Building the Kantorovich potential of three electrons on 8 sites of a body-centred cubic lattice

A finite lattice model has three electrons, at most one per site. With coordinates in units of 1/√3, the sites are A (3,1,0), B (4,0,1), C (2,2,1), D (4,2,1), E (4,4,1), F (1,3,2), G (3,3,2), H (0,2,3). The Coulomb pair energy 100/r is rounded to w = 100, 87, 61, 52, 50, 43, 40, 39, 35 at squared distances r² = 1, 4/3, 8/3, 11/3, 4, 16/3, 19/3, 20/3, 8. The mean occupations are ρ = A 0.75, B 0.65, C 0.4, D 0.4, E 0.25, F 0.2, G 0.2, H 0.15. A plan is a mixture of configurations (lists of occupied sites) with these means, and V is the least mean repulsion of any plan. No quantum state with these occupations has less.

The pair energies are
    B   C   D  E   F   G   H
A 100 100 100 52  50  61  40
B      61  87 43  40  52  35
C          87 61 100 100  61
D             87  52 100  39
E                 52 100  35
F                     87 100
G                         52

Given any potential u on the sites, call a configuration's repulsion minus its sum of u its net energy. If c is the lowest of the 56 net energies, averaging gives V ≥ c + Σ u_i ρ_i. Start from the Hartree potential Σ_{j≠i} w_ij ρ_j, rounded: u = A 186, B 169, C 214, D 224, E 162, F 170, G 210, H 132. The lowest is BDF, with c = 179 − 169 − 224 − 170 = −384, so V ≥ −384 + 560.85 = 176.85.

If every lowest configuration has at most k electrons in a set S, but ρ(S) > k, raising u on S by δ gains δ(ρ(S) − k), until a fuller configuration ties. Each step scans many sets for an S with a large gain. It lists the configurations that are lowest, then one that ties with them soonest and its present net energy.
1. S = AB has ρ = 1.4 but gets 1 from BDF. ABG has 2 there, at 213 − 186 − 169 − 210 = −352, so δ = 32. Now u = (218, 201, 214, 224, 162, 170, 210, 132), c = −416, V ≥ 189.65.
2. S = AC has ρ = 1.15 but gets at most 1 from ABG, BDF. ACE has 2 there, at 213 − 218 − 214 − 162 = −381, so δ = 35. Now u = (253, 201, 249, 224, 162, 170, 210, 132), c = −451, V ≥ 194.9.
3. S = ABDEH has ρ = 2.2 but gets at most 2 from ABG, ACE, ACG. ADH has 3 there, at 179 − 253 − 224 − 132 = −430, so δ = 21. Now u = (274, 222, 249, 245, 183, 170, 210, 153), c = −493, V ≥ 199.1.
4. S = BCDF has ρ = 1.65 but gets 1 from ABG, ACE, ADH. BCE has 2 there, at 165 − 222 − 249 − 183 = −489, so δ = 4. Now u = (274, 226, 253, 249, 183, 174, 210, 153), c = −497, V ≥ 201.7.
5. S = ABCD has ρ = 2.2 but gets 2 from ABG, ACE, ADH, BCE. BCD has 3 there, at 235 − 226 − 253 − 249 = −493, so δ = 4. Now u = (278, 230, 257, 253, 183, 174, 210, 153), c = −505, V ≥ 202.5.
6. S = ABDEF has ρ = 2.25 but gets 2 from ABG, ACE, ADH, BCD, BCE. ADF has 3 there, at 202 − 278 − 253 − 174 = −503, so δ = 2. Now u = (280, 232, 257, 255, 185, 176, 210, 153), c = −509, V ≥ 203.
7. S = ABDE has ρ = 2.05 but gets 2 from ABG, ACE, ADF, ADH, BCD, BCE. ABE has 3 there, at 195 − 280 − 232 − 185 = −502, so δ = 7. Now u = (287, 239, 257, 262, 192, 176, 210, 153), c = −523, V ≥ 203.35.
8. S = ABCFH has ρ = 2.15 but gets 2 from ABE, ABG, ACE, ADF, ADH, BCD, BCE. ABC has 3 there, at 261 − 287 − 239 − 257 = −522, so δ = 1. Now u = (288, 240, 258, 262, 192, 177, 210, 154), c = −525, V ≥ 203.5.

The lowest configurations can now be mixed into ρ, and such a plan attains the bound:
probability | configuration | repulsion | sum of u
0.2 | ABG | 100 + 61 + 52 = 213 | 738
0.2 | ADF | 100 + 50 + 52 = 202 | 727
0.2 | BCE | 61 + 43 + 61 = 165 | 690
0.15 | ABC | 100 + 100 + 61 = 261 | 786
0.15 | ADH | 100 + 40 + 39 = 179 | 704
0.05 | ABE | 100 + 52 + 43 = 195 | 720
0.05 | BCD | 61 + 87 + 87 = 235 | 760
Hence V = 0.2·213 + 0.2·202 + 0.2·165 + 0.15·261 + 0.15·179 + 0.05·195 + 0.05·235 = 203.5, which is 76.82 below the mean field, Σ_{i<j} w_ij ρ_i ρ_j ≈ 280.32. Relative to that 76.82, the gap was 35% initially, 11% after step 2, 2.3% after step 4, 0.65% after step 6 and 0.20% after step 7.

Since c doesn't depend on ρ, the same u is a tangent bound for every other density:
charge moved | tangent bound | exact | an optimal plan
0.1 from G to B | 203.5 + 0.1·30 = 206.5 | 207.5 | 0.15 ABC + 0.15 ABE + 0.15 ADH + 0.15 BCD + 0.1 ABF + 0.1 ABG + 0.1 ADF + 0.1 BCE
0.15 from A to F | 203.5 − 0.15·111 = 186.85 | 190.35 | 0.3 ADF + 0.25 BCE + 0.2 ABG + 0.1 BCH + 0.05 ABF + 0.05 ADH + 0.05 BCD
0.15 from G to A | 203.5 + 0.15·78 = 215.2 | 215.2 | 0.3 ABC + 0.2 ABE + 0.2 ADF + 0.15 ADH + 0.05 ABG + 0.05 BCD + 0.05 BCE
0.4 from D to G | 203.5 − 0.4·52 = 182.7 | 195 | 0.25 ABG + 0.25 BCE + 0.15 ABF + 0.15 ACG + 0.15 AGH + 0.05 AFG